The mixture A₁₀B₆ in a one-dimensional trap, with contact forces

Ten bosons A of mass 4 and six bosons B of mass 3 move in ℝ, each with p²/2m + ½mx² (ħ = ω = 1). A pair at distance r has V = −0.2δ(r) for AA, V = −0.4δ(r) for AB and V = −0.1δ(r) for BB. E is the ground-state energy.

Bounds, including those on the pairs' levels, are rounded outwards (lower ones down, upper ones up). The gap and percentages come from the printed numbers.

The total mass is 40 + 18 = 58. Post's identity makes H − 1/2 a sum of pair terms ½wp² + ½kr² + V, with k = mm′/58 and w = (m + m′)²/(58mm′). For gδ(r) the lowest level is η√(wk), where 2Γ(¾ − η/2)/Γ(¼ − η/2) = −γ and γ = g/(w³k)^¼.
pair | number | k | w | √(wk) | γ | η | level ≥
AA | 45 | 8/29 | 2/29 | 0.1379 | −2.0506 | −2.0473 | −0.2824
AB | 60 | 6/29 | 49/696 | 0.12069 | −4.3394186 | −9.40206 | −1.1348
BB | 15 | 9/58 | 2/29 | 0.1034 | −1.18392 | −0.5723 | −0.0592
So E ≥ 0.5 − 45 × 0.2824 − 60 × 1.1348 − 15 × 0.0592 = −81.1840.

The internal kinetic energy of A₁₀ and B₆ can be reshared, since any normalized mix of pᵢ − P/N, pⱼ − P′/N′ and two species' relative momentum is conjugate to r, with P and P′ their total momenta. A share s from N bosons of total mass M gives like pairs w = 4s/M, and n unlike pairs √w = Σ√(s(N − 1)²/Mn) + √((M + M′)²/58MM′n). A gives 0.48 (was 20/29) to AA and 0.52 (was 9/29) to AB; B gives 0.88 (was 20/29) to AB and 0.12 (was 9/29) to BB (20 ms to optimize).
pair | w, rounded down | √(wk) | γ | η | level ≥
AA | 0.48 × 1/10 ≥ 0.048000 | 0.11507 | −2.691077 | −3.58743 | −0.4129
AB | [√(0.52 × 27/800) + √(0.88 × 5/216) + √(29/21600)]² ≥ 0.097245 | 0.14184 | −3.405816 | −5.77850 | −0.8197
BB | 0.12 × 2/9 ≥ 0.026666 | 0.06433 | −2.414504 | −2.8739 | −0.1849
Now E ≥ 0.5 − 45 × 0.4129 − 60 × 0.8197 − 15 × 0.1849 = −70.0360.

From above take exp(−½Σar²), with a = 2.7 for AA, 3.1 for AB and 1.4 for BB. A pair has ⟨r²⟩ = (1/2)R and ⟨δ⟩ = 1/√(πR), where R is its resistance in a network of conductances a. Modes within A have stiffness 10 × 2.7 + 6 × 3.1 = 45.6 and within B have stiffness 10 × 3.1 + 6 × 1.4 = 39.4. Energies are rounded up.
pair | R | (1/4)a(1/m + 1/m′) | (1/4)kR | ⟨V⟩ | all such pairs
AA | 2/45.6 ≈ 0.04386 | 0.3375 | 0.0031 | −0.5387 | −8.9145
AB | (9/10)/45.6 + (5/6)/39.4 + 1/186.0 ≈ 0.04626 | 0.4521 | 0.0024 | −1.0492 | −35.6820
BB | 2/39.4 ≈ 0.05076 | 0.2334 | 0.0020 | −0.2504 | −0.2250
With the centre of mass, E ≤ −44.3215.

So −70.0360 ≤ E ≤ −44.3215. The gap 25.7145 is 28% of the trial state's Σ|⟨V⟩| = 90.9, and resharing closed 30% of Post's. Gaussians of the unrounded widths overshoot the reshared levels by totals of 6.7905 for AA, 17.9035 for AB and 1.0175 for BB, leaving 0.0030 for the trial state's extra kinetic energy and rounding.

Changing only AB gives:
V for AB | A's share to AB | Post | reshared | upper
0.4δ(r) | 0.062 | −3.904 | −1.740 | 11.565
−0.2δ(r) | 0.31 | −29.782 | −29.244 | −18.272
−0.8δ(r) | 0.711 | −285.796 | −203.101 | −129.090